Proving the ground-state spin of a triangular prism as a site energy varies

The six sites have one orbital each, and the nine bonds are 1–2–3, 4–5–6, 1–3, 1–4, 2–5, 3–6 and 4–6. The Hamiltonian is H = −t Σ hᵢⱼ + U Σ nᵢ↑nᵢ↓, where hᵢⱼ = Σσ (c†ᵢσ cⱼσ + h.c.) hops along a bond. Here t = 1 and U = 4, so energies are in units of t.

Let H(λ) be this Hamiltonian with the energy of sites 1, 2 and 3 lowered by λ. E(S) is the finite model's lowest energy with six electrons and total spin S. Which spin is lowest at each point of 4 ≤ λ ≤ 6?

Lower bounds are rounded down, intervals where the spin is proved are rounded inwards, and those that contain a crossing outwards. Percentages come from the printed intervals.

Values on a grid prove nothing in between, but each E is a minimum of functions linear in λ, and so is concave. It therefore lies above the chord through any two lower bounds, between their points, and below the straight line ⟨H(λ)⟩ of any one trial state, whose slope is that state's occupation of the shifted sites, with a minus sign. The lower bounds below come from verified Cholesky factorizations (the numbers of multiplets are 175 for S = 0 and 189 for S = 1; 0.2 s in all), and the lines from the lowest state at each point, rounded upwards.

λ | E(0) ≥ | line above E(0) | E(1) ≥ | line above E(1) | other spins ≥
4 | −17.2803 | −1.639 − 3.9103λ | −17.6867 | −2.3028 − 3.8459λ | −15.7721
5 | −21.4527 | 0.802 − 4.4509λ | −21.6058 | 0.8155 − 4.4842λ | −19.5706
5.6 | −24.2398 | 4.3424 − 5.1039λ | −24.3369 | 1.4963 − 4.613λ | −21.8898
5.78 | −25.1661 | 4.8155 − 5.1871λ | −25.1701 | 1.675 − 4.6444λ | −22.5896
6 | −26.3173 | 5.3391 − 5.276λ | −26.1958 | 1.8777 − 4.6788λ | −23.4469

The lines above E(1) from λ = 4 and 5 meet at λ ≈ 4.88532, at a height of −21.0913. The nearest rival chord, under E(0), is at −20.9742 there and clears both ends too, so S = 1 on that whole interval. Between λ = 5.78 and 6, the chord under E(0) minus the line 1.675 − 4.6444λ above E(1) goes from 0.003532 to −0.1259, which gives S = 1 from 5.78 up to 5.786. Between λ = 6 and 5.78, the chord under E(1) minus the line 5.3391 − 5.276λ above E(0) goes from 0.1211 to −0.01392, which gives S = 0 from 6 down to 5.803. The points were chosen one at a time, each near the middle of a long stretch that was still open. Using every interval's chords and the lines from its two ends, they decide this much:

point added | proved | share of the range left open
4 and 6 | S = 1 on (4, 4.6); S = 0 on (5.89, 6) | 65%
5 | S = 1 on (4, 5.4); S = 0 on (5.83, 6) | 22%
5.6 | S = 1 on (4, 5.766); S = 0 on (5.808, 6) | 2.1%
5.78 | S = 1 on (4, 5.786); S = 0 on (5.788, 6) | 0.10%

The triplet and the singlet cross somewhere in 5.786 ≤ λ ≤ 5.788. At λ = 5.78 their lines' slopes are −4.6444 and −5.1871, so raising λ favours the singlet.